The low levels of Li₂H₂⁷⁺ as an uneven chain

Nuclei 1–4, of charges 3, 1, 1, 3, are fixed on the z axis at 0, 0.6, 1.2 and 2.1. An electron in ℝ³, at distances r₁, …, r₄ from them, has H = −½Δ − 3/r₁ − 1/r₂ − 1/r₃ − 3/r₄ in atomic units. Which levels lie below −2.88, and in what order?

Bounds are rounded outwards (lower ones down, upper ones up). Gaps come from the printed bounds.

The point group is C∞v, and no two sites are equivalent. Sectors with axial angular momentum 0, 1, 2 are σ, π, δ; π is 2-fold. The second level of σ is called 2σ. One s orbital on each of the 4 sites spans 4×σ, and the 12 p orbitals span 4×σ and 4×π.

The table gives the distances Rᵢⱼ and, from their unrounded values, the potential of the other charges Zⱼ and ⟨H⟩ (rounded up) in each nucleus's own 1s orbital.
site | to 1 | to 2 | to 3 | to 4 | Σ Zⱼ/Rᵢⱼ | 1s energy
1 | 0 | 0.6 | 1.2 | 2.1 | 3.93 | −8.29
2 | 0.6 | 0 | 0.6 | 1.5 | 8.67 | −5.70
3 | 1.2 | 0.6 | 0 | 0.9 | 7.50 | −5.65
4 | 2.1 | 1.5 | 0.9 | 0 | 3.21 | −7.68

By Birman–Schwinger, the levels below −(2.4)²/2 are as many as the eigenvalues above 2.4 of Σ ZᵢPᵢₙ/n, where Zᵢ is site i's charge and Pᵢₙ projects on its shell n of Sturmians (hydrogen orbitals with exponent 2.4) in the inner product of −½Δ + 2.88. Past shell N, replacing 1/n by 0 can only lower that count, and by 1/(N+1) only raise it. The larger count is finite once 8/(N+1) < 2.4, from N = 3 on. Interval arithmetic gives these numbers of levels in each sector, and of states in all:
N | σ | π | others | states | time
2 | ≥3 | ≥0 | ≥0 | ≥3 | 10 ms
3 | 3–7 | 1–3 | 0–1 | 5–15 | 40 ms
4 | 4–6 | 1–2 | 0 | 6–10 | 50 ms
6 | 5–6 | 2 | 0 | 9–10 | 70 ms
8 | 5 | 2 | 0 | 9 | 90 ms
Once angular momentum 3 has no level, the centrifugal term empties all higher ones. So exactly 9 states, not counting spin, lie below −2.88.

Moving the exponent from 2.4 until a count changes encloses each level E.
level | N=4 (0.3 s) | N=8 (0.3 s) | N=20 (3.0 s) | functions | last gap/(−E)
1σ | [−9.31, −7.73] | [−8.75, −8.49] | [−8.660, −8.635] | 840 | 0.3%
2σ | [−8.62, −6.67] | [−7.96, −7.63] | [−7.838, −7.806] | 840 | 0.4%
3σ | [−6.06, −4.26] | [−5.62, −5.35] | [−5.525, −5.501] | 840 | 0.4%
4σ | [−3.82, −3.11] | [−3.558, −3.460] | [−3.5240, −3.5163] | 840 | 0.2%
5σ | [−3.59, −2.36] | [−3.210, −3.124] | [−3.1855, −3.1816] | 840 | 0.1%
1π | [−4.42, −4.07] | [−4.333, −4.311] | [−4.3279, −4.3273] | 760 | 0.01%
2π | [−3.62, −2.70] | [−3.409, −3.354] | [−3.3953, −3.3936] | 760 | 0.05%
Of 10 pairs of levels in different sectors, these columns order 7, 10 and 10. N = 20 proves 1σ < 2σ < 3σ < 1π < 4σ < 2π < 5σ.

The first excitation, to 2σ, costs between 0.797 and 0.854.

With all lengths times 2, N = 20 gives 1σ in [−6.55, −6.43], 2σ in [−6.17, −6.04], 3σ in [−4.198, −4.182], 1π in [−2.9879, −2.9849], 4σ in [−3.310, −3.282], 2π in [−2.6939, −2.6892] and 5σ in [−2.545, −2.517]. So on the way 1π crosses 4σ.